Ground-state bootstrap of two planar rotors with nematic coupling

The angles φⱼ have period 2π, and nⱼ = −i ∂/∂φⱼ has no cut-off. H = n₁² + n₂² + V, with
  V = −4 cos 2φ₁ + cos(φ₁ − φ₂) − 4 cos 2φ₂ − 2 cos(2φ₁ − 2φ₂).
Bound the ground energy E₀ on both sides.

Bounds are rounded outwards (lower ones down, upper ones up). Gaps and growth factors come from the printed numbers.

The ground state is invariant under (φ₁, φ₂) → (−φ₁, −φ₂), (φ₁, φ₂) → (φ₁ + π, φ₂ + π) and (φ₁, φ₂) → (φ₂, φ₁). For an angle θ, write i[H, θ] = 2κm with [θ, m] = i, and V′ = i[m, V]. The stationarity of m sin tθ is the recursion 2κt⟨m cos tθ m⟩ = ⟨V′ sin tθ⟩ − ½κt³⟨cos tθ⟩. For instance, at t = 1:
  θ = 2φ₁: κ = 4, m = 0.5n₁, V′ = 4 sin 2φ₁ − 0.5 sin(φ₁ − φ₂) + 2 sin(2φ₁ − 2φ₂)
    ⟨m cos θ m⟩ = (8 − 8⟨cos 2φ₁⟩ − ⟨cos(φ₁ + φ₂)⟩ + 4⟨cos 2φ₂⟩ − 8⟨cos 4φ₁⟩ + ⟨cos(3φ₁ − φ₂)⟩ − 4⟨cos(4φ₁ − 2φ₂)⟩)/32
  θ = 2φ₁ − 2φ₂: κ = 8, m = 0.25n₁ − 0.25n₂, V′ = 2 sin 2φ₁ − 0.5 sin(φ₁ − φ₂) − 2 sin 2φ₂ + 2 sin(2φ₁ − 2φ₂)
    ⟨m cos θ m⟩ = (4 + 4⟨cos 2φ₁⟩ − ⟨cos(φ₁ − φ₂)⟩ + 4⟨cos 2φ₂⟩ − 16⟨cos(2φ₁ − 2φ₂)⟩ − 4⟨cos(4φ₁ − 2φ₂)⟩ + ⟨cos(3φ₁ − 3φ₂)⟩ − 4⟨cos(2φ₁ − 4φ₂)⟩ − 4⟨cos(4φ₁ − 4φ₂)⟩)/64
  θ = φ₁ − φ₂: κ = 2, m = 0.5n₁ − 0.5n₂, V′ = 4 sin 2φ₁ − sin(φ₁ − φ₂) − 4 sin 2φ₂ + 4 sin(2φ₁ − 2φ₂)
    ⟨m cos θ m⟩ = −0.125 + ⟨cos(φ₁ + φ₂)⟩ + 0.25⟨cos(φ₁ − φ₂)⟩ − 0.5⟨cos(3φ₁ − φ₂)⟩ + 0.125⟨cos(2φ₁ − 2φ₂)⟩ − 0.5⟨cos(φ₁ − 3φ₂)⟩ − 0.5⟨cos(3φ₁ − 3φ₂)⟩

For a real periodic F, H is the local energy ε = (H exp F)/exp F plus a positive form in the operators ∂ⱼ − ∂ⱼF. Take
  F = 0.57 cos 2φ₁ − 0.49 cos(φ₁ − φ₂) + 0.57 cos 2φ₂ + 0.04 cos(2φ₁ − 2φ₂)
  ∂₁F = −1.14 sin 2φ₁ + 0.49 sin(φ₁ − φ₂) − 0.08 sin(2φ₁ − 2φ₂)
  ∂₂F = −0.49 sin(φ₁ − φ₂) − 1.14 sin 2φ₂ + 0.08 sin(2φ₁ − 2φ₂)
  ε = −1.5461 − 1.8112 cos 2φ₁ + 1.1172 cos(φ₁ + φ₂) + 0.0984 cos(φ₁ − φ₂) − 1.8112 cos 2φ₂ + 0.6498 cos 4φ₁ − 0.5586 cos(3φ₁ − φ₂) − 1.4399 cos(2φ₁ − 2φ₂) − 0.5586 cos(φ₁ − 3φ₂) + 0.6498 cos 4φ₂ + 0.0912 cos(4φ₁ − 2φ₂) − 0.0784 cos(3φ₁ − 3φ₂) + 0.0912 cos(2φ₁ − 4φ₂) + 0.0064 cos(4φ₁ − 4φ₂)
A sum of squares proves ε ≥ −5.49, so E₀ ≥ −5.49. With more harmonics,
  F = 0.74 cos 2φ₁ − 0.01 cos(φ₁ + φ₂) − 0.48 cos(φ₁ − φ₂) + 0.74 cos 2φ₂ − 0.04 cos 4φ₁ + 0.04 cos(2φ₁ − 2φ₂) − 0.04 cos 4φ₂
  ε = −2.4529 − 0.9216 cos 2φ₁ + 1.4008 cos(φ₁ + φ₂) + 0.1464 cos(φ₁ − φ₂) − 0.9216 cos 2φ₂ + 0.4552 cos 4φ₁ − 0.0916 cos(3φ₁ + φ₂) − 0.712 cos(3φ₁ − φ₂) + 0.0257 cos(2φ₁ + 2φ₂) − 1.4496 cos(2φ₁ − 2φ₂) − 0.0916 cos(φ₁ + 3φ₂) − 0.712 cos(φ₁ − 3φ₂) + 0.4552 cos 4φ₂ − 0.2368 cos 6φ₁ + 0.0016 cos(5φ₁ + φ₂) + 0.0768 cos(5φ₁ − φ₂) + 0.1184 cos(4φ₁ − 2φ₂) − 0.0768 cos(3φ₁ − 3φ₂) + 0.1184 cos(2φ₁ − 4φ₂) + 0.0016 cos(φ₁ + 5φ₂) + 0.0768 cos(φ₁ − 5φ₂) − 0.2368 cos 6φ₂ + 0.0128 cos 8φ₁ − 0.0128 cos(6φ₁ − 2φ₂) + 0.0064 cos(4φ₁ − 4φ₂) − 0.0128 cos(2φ₁ − 6φ₂) + 0.0128 cos 8φ₂
Now ε ≥ −5.07, so E₀ ≥ −5.07.

At level L, an operator O combines products of up to L of V's exponentials, and of up to L − 1 with one nⱼ. Every state has ⟨O†O⟩ ≥ 0, and the ground state is stationary and has ⟨O†[H, O]⟩ ≥ 0 too. The least and greatest ⟨H⟩ that they allow bound E₀, by exactly checked semidefinite duals. The gap is from the lower bound to the best trial energy, relative to the energy gained from V, −E₀ ≈ 4.71.

L | operators | lower, from ⟨O†O⟩ alone | lower | upper | gap | seconds
1 | 11 | −5.44 | −5.25 | none | 0.12 | 0.1
2 | 47 | −4.727 | −4.7135 | −2.04 | 0.0012 | 0.4
3 | 119 | −4.7101 | −4.707707 | −2.92 | 9.8×10⁻⁶ | 5

Trial states give E₀ ≤ −4.632 (a product state) and E₀ ≤ −4.707661 (all |nⱼ| ≤ 15). With constraints left out at level 2:

restriction | lower | distance from the best trial energy grows by
⟨O†[H, O]⟩ ≥ 0 only at level 1, stationarity kept | −4.726 | ×3.1
no product of two exponentials | −4.781 | ×13
no new operator uses 2φ₁ or 2φ₂ | −4.92 | ×36
no new operator uses 2φ₁ − 2φ₂ | −4.719 | ×1.9
no new operator uses φ₁ − φ₂ | −4.751 | ×7.4

The constraints bound other means too. The last two columns are uncertified.

mean of | certified at level 2, with ⟨H⟩ ≤ the trial energy | an optimum of ⟨O†O⟩ ≥ 0 at level 1 | product state
cos(2φ₁ − 2φ₂) | [0.5390, 0.5449] | 0.57 | 0.49
cos(φ₁ − φ₂) | [−0.857, −0.832] | −0.72 | −0.83
cos 2φ₁ | [0.6891, 0.6946] | 0.71 | 0.70
n₁² | [1.364, 1.396] | 1.03 | 1.40
n₁n₂ | [−0.233, −0.216] | −0.16 | 0 within 10⁻⁴

Second-order perturbation theory gives −4.500, which is provably too high. The harmonic approximation min V + ½Σω, with min V ≈ −11 and ω ≈ 5.66, 8.25, gives −4.045, which is provably too high.